A particle in a polyiamond of 21 triangles

·· ▼A ▲B ▼C ▲D ▼E ··
·· ▲F ▼G ▲H ▼I ▲J ··
▲K ▼L ▲M ▼N ▲O ▼P ▲Q
▼R ·· ▼S ▲T ▼U ·· ··

These equilateral triangles of side 1 are joined along their common edges. Bound the lowest eigenvalue λ₁ of the continuum −∇² with hard walls. Which corners limit the accuracy?

Bounds are rounded outwards (lower ones down, upper ones up), and the tabulated levels μ are rounded down. Gaps come from the printed bounds.

The area is 21√3/4, so Faber–Krahn gives λ₁ ≥ 1.998. Along the three lattice directions, chord lengths ℓ are at most (4, 4, 4) in N; (4, 4, 3) in B, G, H, L, M and O; (4, 3, 3) in C, D, F, I and P. Each chord costs at least π²/ℓ², |∇ψ|² is 2/3 of the three squared derivatives' sum, and no triangle, listed or not, has a smaller Σ1/ℓ² than the first, so λ₁ ≥ (2π²/3)(1/16 + 1/16 + 1/16) ≥ 1.233.

Crouzeix–Raviart functions are linear on each triangle and match only at edge midpoints. Their lowest level μ obeys μu = 16u − 4s, where s sums u over the other edges of an edge's two triangles. By Collatz–Wielandt, the largest s/u for any positive u on the 24 inner edges bounds μ from below:

edge | u | s | s/u ≤
AB | 24 | 31 + 52 = 83 | 3.459
BC | 31 | 24 + 52 + 31 = 107 | 3.452
BG | 52 | 24 + 31 + 48 + 76 = 179 | 3.443
CD | 31 | 31 + 24 + 52 = 107 | 3.452
DE | 24 | 31 + 52 = 83 | 3.459
DI | 52 | 31 + 24 + 76 + 48 = 179 | 3.443
FG | 48 | 52 + 38 + 76 = 166 | 3.459
FL | 38 | 48 + 29 + 53 = 130 | 3.422
GH | 76 | 52 + 48 + 76 + 87 = 263 | 3.461
HI | 76 | 52 + 76 + 87 + 48 = 263 | 3.461
HN | 87 | 76 + 76 + 74 + 74 = 300 | 3.449
IJ | 48 | 52 + 76 + 37 = 165 | 3.438
JP | 37 | 48 + 52 + 26 = 126 | 3.406
KL | 29 | 38 + 9 + 53 = 100 | 3.449
KR | 9 | 29 | 3.223
LM | 53 | 38 + 29 + 74 + 42 = 183 | 3.453
MN | 74 | 87 + 53 + 42 + 74 = 256 | 3.460
MS | 42 | 53 + 74 + 18 = 145 | 3.453
NO | 74 | 87 + 74 + 52 + 42 = 255 | 3.446
OP | 52 | 37 + 74 + 42 + 26 = 179 | 3.443
OU | 42 | 74 + 52 + 18 = 144 | 3.429
PQ | 26 | 37 + 52 = 89 | 3.424
ST | 18 | 42 + 18 = 60 | 3.334
TU | 18 | 42 + 18 = 60 | 3.334

So μ ≥ 16 − 4×263/76 = 41/19, from GH and HI. Liu's bound 1/λ₁ ≤ 1/μ + (0.1893h)² allows for what such functions miss on triangles of side h. With h = 1 it gives λ₁ ≥ 2.003. From above, take a continuous piecewise linear ψ with these values on the lattice with h = 1/2, where dots lie on the wall:

     ·   ·   ·   ·   ·   ·   ·
       ·   3   7   7   3   ·
         ·  10  13  10   ·
       ·  10  17  17  10   ·
     ·   8  16  20  16   8   ·
   ·   4  11  17  17  11   4   ·
 ·   1   ·   9  12   9   ·   ·   ·
   ·   ·   ·   5   5   ·
     ·       ·   ·   ·

With Σψ² = 3512 and Σψψ′ = 8878 over neighbouring pairs, λ₁ ≤ 32(10536 − 8878)/(10536 + 8878) ≤ 2.733. On finer meshes, the same two methods give:

h | edges | μ | lower | upper | gap/upper | time
1/2 | 111 | 2.4165 | 2.365 | 2.725 | 13% | 10 ms
1/4 | 474 | 2.490 | 2.476 | 2.592 | 4.5% | 20 ms
1/8 | 1956 | 2.5167 | 2.513 | 2.552 | 1.5% | 60 ms
1/16 | 7944 | 2.526 | 2.525 | 2.539 | 0.55% | 0.4 s (also bounding λ₂ to λ₅)

The finest mesh also proves λ₂ ≥ ρ = 5.6. For a normalized trial state u of energy Λ < ρ and a field σ with div σ = −Λu, let η² = ∫|σ − ∇u|². Lehmann–Goerisch gives 1/λ₁ ≤ 1/Λ + ρη²/(Λ²(ρ − Λ)).

degree | triangles | η² | lower | upper Λ | gap/upper | time
2 | 84 | 0.022 | 2.508 | 2.548 | 1.6% | 10 ms
4 | 84 | 0.00472 | 2.5262 | 2.53487 | 0.34% | 20 ms
2 | 164, graded | 0.0038 | 2.5284 | 2.5354 | 0.28% | 10 ms
4 | 244, graded | 2.4×10⁻⁵ | 2.531868 | 2.531912 | 0.0017% | 40 ms

At a corner of angle θ, ψ grows as r to the power 180°/θ. With degree 4 and no grading, the small triangles that touch singular corners hold these shares of η²:

corner shared by | angle | exponent | share
KLMRS | 300° | 3/5 | 59.1%
ABFG | 240° | 3/4 | 13.7%
DEIJ | 240° | 3/4 | 13.5%
OPQU | 240° | 3/4 | 13.2%
the other three together | – | – | 0.2%

The rest of the mesh holds 0.3%.